Searching for the best lower bound from a fixed number of operators: 8 electrons in 7 orbitals of acetyl fluoride with its C1–C2 bond stretched to 3.80 Å

Acetyl fluoride (C₂H₃FO, SMILES CC(=O)F, with its heavy atoms numbered from the left), with its C1–C2 bond stretched from 1.48 to 3.80 Å. Bond lengths in Å: C2–O 1.18; C2–F 1.37. We keep 8 electrons in 7 localized RHF/6-31G orbitals, and freeze the other 24. Filled in the mean field: 1 = σ(C2–F), 2 = sp(O), 3 = π(C2–O), 4 = σ(C1–C2). Empty: 5 = σ*(C1–C2), 6 = π*(C2–O), 7 = σ*(C2–F).

Let a_p and b_p remove an up and a down electron from orbital p, and E_pq = a_p†a_q + b_p†b_q. Then H = Σ h_pq E_pq + ½ Σ (pq|rs) (E_pq E_rs − δ_qr E_ps) is defined by these rounded integrals, with h_pq = h_qp and (pq|rs) = (qp|rs) = (rs|pq). Any others are set to zero. That can drop small repulsion integrals, apart from their mean field, which we add to h. With that and the rounding, this H is only a model of the active space. Energies are in millihartree.
h11 = −3785, h22 = −3844, h33 = −3575, h44 = −2729, h55 = −1865, h66 = −3149, h77 = −2894, h12 = 11, h14 = −340, h15 = −207, h17 = −178, h24 = 67, h25 = 81, h27 = 9, h36 = 159, h45 = 634, h47 = −49, h57 = −59
(11|11) = 871, (11|22) = 252, (11|33) = 322, (11|44) = 352, (11|55) = 245, (11|66) = 426, (11|77) = 657, (22|22) = 881, (22|33) = 615, (22|44) = 242, (22|55) = 200, (22|66) = 460, (22|77) = 343, (33|33) = 612, (33|44) = 319, (33|55) = 221, (33|66) = 515, (33|77) = 409, (44|44) = 484, (44|55) = 331, (44|66) = 416, (44|77) = 407, (55|55) = 422, (55|66) = 254, (55|77) = 255, (66|66) = 559, (66|77) = 499, (77|77) = 626
(14|14) = 18, (15|15) = 29, (16|16) = 12, (17|17) = 164, (23|23) = 75, (25|25) = 12, (26|26) = 44, (27|27) = 16, (34|34) = 16, (36|36) = 149, (37|37) = 11, (45|45) = 136, (46|46) = 50, (47|47) = 32, (56|56) = 14, (57|57) = 24, (67|67) = 28
(11|14) = 65, (11|15) = 103, (11|17) = −138, (11|24) = −7, (11|27) = −16, (11|36) = 78, (11|45) = −103, (11|47) = 48, (11|57) = −76, (22|12) = 10, (22|14) = 9, (22|15) = 18, (22|17) = 41, (22|25) = −45, (22|27) = 10, (22|36) = −199, (22|45) = −59, (22|47) = −7, (22|57) = 48, (33|14) = 18, (33|15) = 21, (33|17) = 60, (33|24) = −12, (33|25) = −21, (33|36) = −110, (33|45) = −94, (33|47) = −7, (33|57) = 34, (44|14) = 20, (44|17) = 66, (44|24) = −10, (44|25) = 8, (44|27) = 7, (44|36) = 86, (44|45) = −123, (44|47) = −11, (44|57) = 8, (55|14) = −12, (55|15) = −32, (55|17) = 16, (55|25) = 14, (55|36) = 24, (55|45) = 54, (66|14) = 36, (66|15) = 26, (66|17) = 72, (66|24) = −15, (66|25) = −10, (66|36) = 22, (66|45) = −141, (66|47) = 6, (66|57) = 11, (77|14) = 51, (77|15) = 65, (77|17) = −7, (77|24) = −12, (77|25) = −6, (77|27) = −8, (77|36) = 69, (77|45) = −137, (77|47) = 22, (77|57) = −28
(13|16) = 6, (13|46) = 7, (13|67) = 9, (14|15) = 7, (14|17) = 7, (14|36) = 13, (14|45) = −26, (14|47) = 18, (14|57) = −12, (15|17) = −42, (15|45) = −28, (15|57) = −11, (16|34) = 6, (16|37) = 8, (16|46) = 12, (16|67) = 14, (17|36) = 19, (17|45) = −32, (17|57) = 35, (23|26) = −54, (24|45) = 10, (25|27) = 10, (25|36) = 14, (25|45) = 6, (26|34) = −6, (26|46) = −12, (27|47) = −6, (34|35) = −7, (34|46) = 28, (34|56) = −14, (34|67) = 8, (35|46) = −13, (36|45) = −41, (36|47) = 6, (36|57) = −20, (37|46) = 8, (37|67) = 12, (46|56) = −25, (46|67) = 16, (47|57) = −20, (56|67) = −6

E₀ is the lowest energy of this finite-basis H for 8 electrons with total spin 0. ⟨H⟩ is linear in the moments γ_pq = ⟨E_pq⟩ and Γ(pq|rs) = ⟨E_pq E_rs⟩ − δ_qr γ_ps, the spin-free one- and two-electron reduced density matrices (RDMs). As H is real, we can take the state to be real, with γ_pq = γ_qp and Γ(pq|rs) = Γ(rs|pq) = Γ(qp|sr). Minimizing ⟨H⟩ over all values of the moments that meet a chosen set of necessary conditions is a semidefinite program, and gives a lower bound (the variational 2-RDM method, or bootstrap).

Our operators are the excitations E_pq, the triplet excitations M_pq = √6 b_p†a_q, the singlet pairs S_pq = b_q a_p + b_p a_q, the triplet pairs T_pq = √6 a_q a_p, the hole pairs S† and T†, and c_p = √2 a_p and c†. The square roots only clear fractions. Averaging a state over all directions of its spin leaves γ and Γ unchanged, so we always do so, for trial states too. Then γ and Γ determine the averages of our operators' products. Normal ordering gives
⟨M_pq†M_rs⟩ = 3δ_pr γ_qs − Γ(qp|rs) − 2Γ(qs|rp)

The N-representability conditions that we impose are:
- Sum rules, two for the number of electrons and one for the total spin: Σ γ_pp = 8, Σ_r Γ(pq|rr) = 7γ_pq and Σ_r Γ(pr|rq) = −2γ_pq.
- Box bounds: 0 ≤ γ_pp ≤ 2, 0 ≤ Γ(pp|qq) ≤ 4, and any other γ is within ±1 and Γ within ±2.
- ⟨A†A⟩ ≥ 0 for each single operator A above.
- The square O†O has ⟨O†O⟩ ≥ 0 for every real combination O of the operators in a chosen basis, so that their moment matrix ⟨A†B⟩ is positive semidefinite. It has a block for each type of operator, and the constant 1 counts as type E. Complete blocks give the P (S, T), Q (S†, T†) and G (E, M) conditions.

This H is small enough to diagonalize, so we do that first. To make a trial state, we take the main kets of the exact lowest state, and optimize and round their amplitudes. This trial state, which we don't normalize, gives an upper bound. In its kets, pq creates the singlet pair a_p†b_q† + a_q†b_p†, and pp creates a_p†b_p†.
ψ = 200|11 22 33 44⟩ − 67|11 22 33 55⟩ + 38|11 22 33 45⟩ − 34|11 22 44 66⟩ − 18|14 22 33 55⟩ − 15|11 22 34 56⟩ + 14|11 22 36 44⟩ − 14|22 33 44 77⟩ + 13|11 22 55 66⟩ − 9|11 22 36 55⟩ − 9|11 22 45 66⟩ − 9|15 22 33 44⟩ − 7|11 22 33 66⟩ − 7|22 33 44 55⟩ + 5|22 33 44 57⟩ + 5|22 33 55 77⟩ − 4|11 22 33 57⟩ − 4|11 33 44 66⟩ + 4|17 22 33 45⟩ + 3|11 24 33 55⟩ + 3|14 22 55 66⟩ + 3|17 22 33 44⟩ − 3|22 33 45 77⟩ − 2|11 22 33 77⟩ + 2|11 22 36 45⟩ − 2|11 24 33 66⟩ − 2|11 25 36 44⟩ + 2|11 33 55 66⟩ + 2|13 22 44 56⟩ + 2|13 22 44 67⟩ − 2|14 22 36 55⟩ + 2|15 22 44 66⟩ − 2|17 22 33 55⟩ + 2|22 44 66 77⟩ − |11 22 36 57⟩ − |11 33 45 66⟩ − |13 22 55 67⟩ − |15 22 33 77⟩ + |16 22 34 57⟩ − |17 22 45 66⟩ + |22 34 56 77⟩ − |22 36 44 77⟩
Its energy is U ≈ −16935.357, and its correlation energy, counted from its first ket, is 107. The orbitals hold 1.97, 2.00, 1.91, 1.72, 0.30, 0.09 and 0.01 electrons. By the gap we mean U minus the lower bound, and by a gain or loss a rise or fall of the lower bound. We also solve with complete blocks beforehand, and use that bound and E₀ to judge our progress and decide when to stop.

We start with these operators in the basis:
Complete blocks: E, T
The bound is then −17056.1.

We may add 14 operators, and want the smallest gap. We first choose them greedily. At each step we look for single operators or small groups that would rule out the current minimizer, and shortlist them, mainly by cheap estimates that use ψ. We try each candidate by solving again, and keep the one that raises the bound most per operator. Those that we show or work through are picked afterwards: the winner, and a sample that favours large gains and violations. Choices are made before rounding, and ties or very near ties are broken arbitrarily. Gains, losses and computed bounds follow from the rounded gaps, so a very small gain or loss shows as zero. Moments, matrix entries, weights and other diagnostics are each rounded from unrounded values, so they can disagree in the last digits, or show as zero when small. Numbers are computed in floating point unless they are called proved. Proved bounds are rounded outwards, and the windows between them come from the printed numbers, as do percentages. By the minimizer we mean the optimal moments, taken near their analytic centre if they aren't unique.

The dual solution is a certificate: it writes ⟨H⟩ as the bound plus nonnegative terms, such as weighted squares. A term's slack is its value in ψ, so the slacks add up to the gap and show where the bound, or ψ, falls short. In a tight certificate, an operator's square can therefore have a large weight only if the operator nearly annihilates ψ. A certificate's split into squares isn't unique, so squares that we quote in different places can come from different splits. If a square averages to −v at the minimizer, forcing it up to zero should raise the bound by about kv²/2, where k is its stiffness. A new operator often gains more than that, since it allows other squares too. One extra solve gives the stiffness of every square: 1/k = gᵀ(∇²Φ)⁻¹g, where g is the gradient of that average with respect to the independent moments, and Φ = −μ Σ log det is the interior-point solver's barrier, summed over the blocks and scalar inequalities, at the central path's point with μ = gap/200.

Step 1. The gap is 120.7. We try 12 candidates, and show 7.
Slack in each block or other part of the certificate, leaving out any that rounds to zero: box bounds 3, single operators 17, E 100, T 1.
Terms with most slack, taking at most one from each block: the square of E45 − 0.69 E17 − 0.61 E66 + 2.08 + … with weight 114 has 23; the square of M36 with weight 38 has 8.
add | lowest eigenvector of the enlarged matrix | eigenvalue −v | eigenvector's square in ψ | k | kv²/2 | gain
M36, M63 | 0.9 M36 − 0.3 M63 | −0.69 | 0.17 | 29 | 6.9 | 15.7
M45, M54 | 0.9 M45 − 0.5 M54 | −1.4 | 0.18 | 5.2 | 5.1 | 10.6
S14, S44, S55 | 0.9 S55 + 0.4 S44 − 0.2 S14 | −1.1 | 0.08 | 11 | 6.7 | 11.4
S33, S66 | 0.9 S66 + 0.3 S33 | −0.46 | 0.10 | 70 | 7.4 | 13.5
S44, S55 | 0.9 S55 + 0.5 S44 | −1.0 | 0.13 | 12 | 6.0 | 10.6
S33†, S66† | 0.9 S33† + 0.3 S66† | −0.46 | 0.10 | 90 | 10 | 13.0
S44†, S55† | 0.9 S44† + 0.5 S55† | −1.0 | 0.09 | 13 | 6.5 | 10.9
We keep M36 and M63. To see why M36 and M63 go together, note that M36|11 22 44 66⟩ = −M63|11 22 33 44⟩. These kets have amplitudes −34 and 200 in ψ, so they cancel in M36 − 0.17 M63. Its square averages to 0.031 in ψ, against 0.20 for M36 alone. The new certificate has M63 in the square of M36 − 0.23 M63, with weight 32, and its cross terms with M63 supply 43 of the coefficient 149 of Γ(36|36) in ⟨H⟩.

Step 2. The gap is 105.0. We try 29 candidates, and show 8.
The minimizer has Γ(45|45) = −0.93 (−0.55 in ψ; coefficient 136 in ⟨H⟩, counting every term with this moment), Γ(44|55) = 0.35 (0.12 in ψ), γ44 = 1.68, γ55 = 0.33 and Γ(45|54) = 0.27. For O = M45 − 0.5 M54,
⟨O†O⟩ = [3γ55 − 2Γ(44|55) − Γ(45|54)] + 0.25[3γ44 − 2Γ(44|55) − Γ(45|54)] + 3Γ(45|45) = 0.02 + 1.02 − 2.79 = −1.75, against 0.21 in ψ.
Adding M45 and M54 would give the enlarged matrix the lowest eigenvalue −1.6, whose eigenvector's square has stiffness 5.7, which suggests a gain of 7.3. They gain 12.6, and separately they gain 0.9 and 1.9.
Other candidates:
add | eigenvector | −v | in ψ | k | kv²/2 | gain
M17 | 0.7 M17 + 0.7 M36 − 0.2 M63 | −0.053 | 0.046 | 130 | 0.2 | 0.5
M33 | 0.8 M36 + 0.6 M33 − 0.1 M63 | −0.11 | 0.043 | 95 | 0.6 | 1.8
M45 | 0.7 M45 − 0.6 M36 + 0.2 M63 | −0.18 | 0.48 | 16 | 0.3 | 0.9
M66 | 0.8 M36 − 0.6 M66 − 0.1 M63 | −0.11 | 0.042 | 110 | 0.7 | 2.5
S44, S55 | 0.9 S55 + 0.5 S44 | −1.0 | 0.13 | 13 | 6.5 | 10.3
S44†, S55† | 0.9 S44† + 0.5 S55† | −1.0 | 0.09 | 15 | 7.5 | 10.7
S44†, S55†, S66† | 0.9 S44† + 0.4 S55† + 0.1 S66† | −1.1 | 0.13 | 15 | 9.1 | 12.1
We keep M45 and M54. Note that M45|11 22 33 55⟩ = −M54|11 22 33 44⟩. These kets have amplitudes −67 and 200 in ψ, so they cancel in M45 − 0.34 M54. Its square averages to 0.079 in ψ, against 0.63 for M45 alone. The new certificate has M54 in the square of M45 − 0.93 M36 − 0.43 M54 + 0.24 M63, with weight 6.7, and its cross terms with M54 supply −11 of the coefficient −26 of Γ(35|46) in ⟨H⟩.

Step 3. The gap is 92.4. We try 31 candidates, and show 9.
(a) The minimizer has γ36 = 0.069 (0.13 in ψ; coefficient 318 in ⟨H⟩), γ33 = 1.874, γ66 = 0.143, Γ(33|33) = 1.833, Γ(33|36) = 0.149, Γ(33|66) = 0.067, Γ(36|36) = −0.40 and Γ(36|63) = 0.02. For O = M36 + 0.8 M33 − 0.2 M63,
⟨O†O⟩ = [3γ66 − 2Γ(33|66) − Γ(36|63)] + 0.64[3γ33 − 3Γ(33|33)] + 0.04[3γ33 − 2Γ(33|66) − Γ(36|63)] + 1.6[3γ36 − 3Γ(33|36)] + 1.2Γ(36|36) + 0.96Γ(33|36) = 0.275 + 0.079 + 0.219 − 0.384 − 0.480 + 0.143 = −0.148, against 0.11 in ψ.
Adding M33 would give eigenvalue −0.12 and stiffness 88, so we expect 0.6. It gains 1.9.
(b) The minimizer has Γ(45|55) = −0.250 (−0.12 in ψ; coefficient 108 in ⟨H⟩), γ55 = 0.384, Γ(44|55) = 0.20, Γ(45|54) = 0.10 and Γ(55|55) = 0.22. For O = M55 − 0.9 M45,
⟨O†O⟩ = [3γ55 − 3Γ(55|55)] + 0.81[3γ55 − 2Γ(44|55) − Γ(45|54)] + 5.4Γ(45|55) = 0.49 + 0.53 − 1.35 = −0.33, against 0.14 in ψ.
Adding M55 would give eigenvalue −0.30 and stiffness 77, so we expect 3.5. It gains 5.9.
Gains from other candidates: M14 → 1.0; M44 → 5.0; M51 → 0.5; M66 → 2.8; S11 and S77 → 6.1; S11† and S77† → 9.1; T17† and T47† → 2.8.
We keep M55, which flips the spin in σ*(C1–C2). The new certificate has M55 in the square of M45 − 0.65 M55 − 0.27 M54 − 0.25 M36 + …, with weight 20, and its cross terms with M55 supply 55 of the coefficient 108 of Γ(45|55) in ⟨H⟩.

In tables, O combines the new operators, and perhaps some already in the basis, so that its square has a negative average at the minimizer.

Steps 4 to 10, showing only what we keep:
step | gap | add | O | ⟨O†O⟩ | in ψ | gain
4 | 86.5 | M17, M71 | M17 − 0.2 M71 | −0.26 | 0.11 | 13.5
5 | 73.0 | M44 | M44 + 0.9 M45 − 0.4 M55 | −0.30 | 0.14 | 4.0
6 | 69.0 | M51 | M17 + 0.7 M45 + 0.2 M51 − 0.2 M54 − 0.1 M71 | −0.12 | 0.10 | 3.1
7 | 65.9 | S22†, S66† | S22† + 0.2 S66† | −0.090 | 0.12 | 4.3
8 | 61.6 | S33† | S33† + 0.2 S66† | −0.11 | 0.004 | 3.1
9 | 58.5 | S36† | S22† − 0.8 S36† | −0.14 | 0.014 | 5.1
10 | 53.4 | M15 | M15 + 0.5 M55 − 0.1 M51 | −0.12 | 0.067 | 1.4

With 14 operators added, the bound is −16987.4 and the gap is 52.0.

Later choices can make earlier ones redundant, so we next try swaps. We take out each of the added operators in turn, try up to 20 likely others in its place, and list the best of them. For up to seven rounds we make the best swap, unless it gains very little. After the first round, a table may show only the best swap and a random sample of the others.

Swap 1. The gap is 52.0.
Slack by part: E 45, M 4, S† 1, T 2.
take out | gap without it | put in | gap then
M15 | 53.4 | S44† | 52.2
M17 | 67.6 | S45† | 66.3
M36 | 55.7 | M14 | 54.2
M44 | 55.7 | M14 | 53.4
M45 | 73.9 | S44† | 71.2
M51 | 54.7 | M41 | 53.1
M54 | 72.4 | M66 | 70.8
M55 | 58.8 | M11 | 56.3
M63 | 54.7 | S44† | 53.0
M71 | 64.8 | S44† | 63.4
S22† | 61.3 | M14 | 59.5
S33† | 59.3 | M11 | 57.3
S36† | 56.9 | M14 | 55.1
S66† | 60.0 | M11 | 58.2
These swaps would gain very little, if anything, so we stop.

A greedy search favours the blocks that it has already opened. So for each block that lacks more than 7 operators at the start, we also try filling it first, and using the others only once it stops gaining. In both stages we undo any last steps that gain little per operator. These are the operators picked, with the gap after each:
Block M first: M36 and M63 → 105.0; M17 and M71 → 91.4; M45 and M54 → 78.9; M55 → 73.0; M44 → 69.0; M51 → 65.9; M41 → 64.5; M15 → 62.6; M14 → 60.9; M11 → 58.8.
Block S first: S33 and S66 → 107.2; S44 and S55 → 93.7; S45 → 81.0; S11 and S77 → 68.8; S22 → 64.7; S57 → 62.1; S15 → 59.6; S14 → 56.1; S47 → 55.3; S36 → 54.4.
Block S† first: S33† and S66† → 107.7; S22† → 101.0; S44† and S55† → 87.7; S45† → 75.7; S11† and S77† → 60.5; S36† → 54.8; S57† → 51.7; S14† → 49.0; S17† → 47.3; S15† → 45.6; S24† → 44.6.
Block T† first: we find no operator or small group in it that is worth adding.
We also try a beam search, with a tighter shortlist. It extends each basis by only its most promising candidates, and keeps the best four such bases of each size, counting those with equal gaps as one. It picks these, with the gap after each: S33† and S66† → 107.7; S22† → 101.0; S44† and S55† → 87.7; S45† → 75.7; S36† → 69.9; S11† and S77† → 54.8; S57† → 51.7; S14† → 49.0; S47† → 47.6; M11 and M41 → 42.8.

We can also work downwards, by completing blocks and then repeatedly dropping the new operators that the certificate needs least, until few enough are left:
blocks completed | new operators | gap with them all | left after pruning | gap
M | 49 | 40.2 | M15, M17, M26, M36, M41, M44, M45, M51, M54, M55, M62, M63, M66, M71 | 59.2
S | 28 | 46.4 | S11, S14, S15, S22, S33, S37, S44, S45, S55, S56, S57, S66, S67, S77 | 54.7
S† | 28 | 36.4 | S11†, S14†, S17†, S22†, S23†, S26†, S33†, S36†, S44†, S45†, S55†, S57†, S66†, S77† | 45.4
all | 140 | 13.20 | S44, S55, S11†, S22†, S23†, S26†, S33†, S36†, S44†, S45†, S66†, S77†, T17†, T47† | 58.0
We also try completing block T†, but even that doesn't beat the greedy choice, so we don't prune it.

The best choice that we kept is M11, M41, S11†, S14†, S22†, S33†, S36†, S44†, S45†, S47†, S55†, S57†, S66† and S77†, with a gap of 42.8 against the greedy 52.0. It has 4 operators in common with the greedy choice.

Completing every block, which gives all of P, Q and G, would leave a gap of 13.20. Adding the T1 and T2 conditions as well, ⟨O†O + OO†⟩ ≥ 0 for every cubic O, would leave 2.121.

The sum-of-squares certificate for the conditions that we chose, rounded to rational numbers and verified in exact arithmetic, proves E₀ ≥ −16978.2. These are some of its main squares:
weight | operator | slack
507 | E11 + 0.76 E77 + 0.57 E44 − 3.74 + … | 3.5
244 | S11† + 0.21 S14† + 0.11 S77† + 0.08 S47† + … | 2.0
220 | E55 + 0.67 E44 + 0.5 E45 − 2 + … | 3.7
189 | E17 + 0.44 E66 + 0.38 E77 − 1.19 + … | 4.7
51 | S33† + 0.38 S14† − 0.35 S36† + 0.22 S66† + … | 1.1
43 | S44† − 0.76 S45† + 0.25 S55† − 0.12 S47† + … | 1.7
Note that S11†|22 33 44 77⟩ = S77†|11 22 33 44⟩. These kets have amplitudes −14 and 200 in ψ, so they cancel in S11† + 0.07 S77†. Its square averages to 0.0082 in ψ, against 0.027 for S11† alone.
The sum E44 + E55 counts the electrons in σ(C1–C2) and σ*(C1–C2) together, and that number fluctuates much less than its parts: its variance is 0.027 in ψ, against 0.43 for E55 alone.
Since E17 takes an electron from the nearly empty σ*(C2–F), it nearly annihilates ψ, and its square averages to only 0.014 there.

With the trial state, we have proved −16978.2 ≤ E₀ ≤ −16935.3, a window of 42.9, or 40% of ψ's correlation energy. Our earlier diagonalization gave E₀ ≈ −16937.2, so the lower bound is off by 41.0 and the upper by 1.9.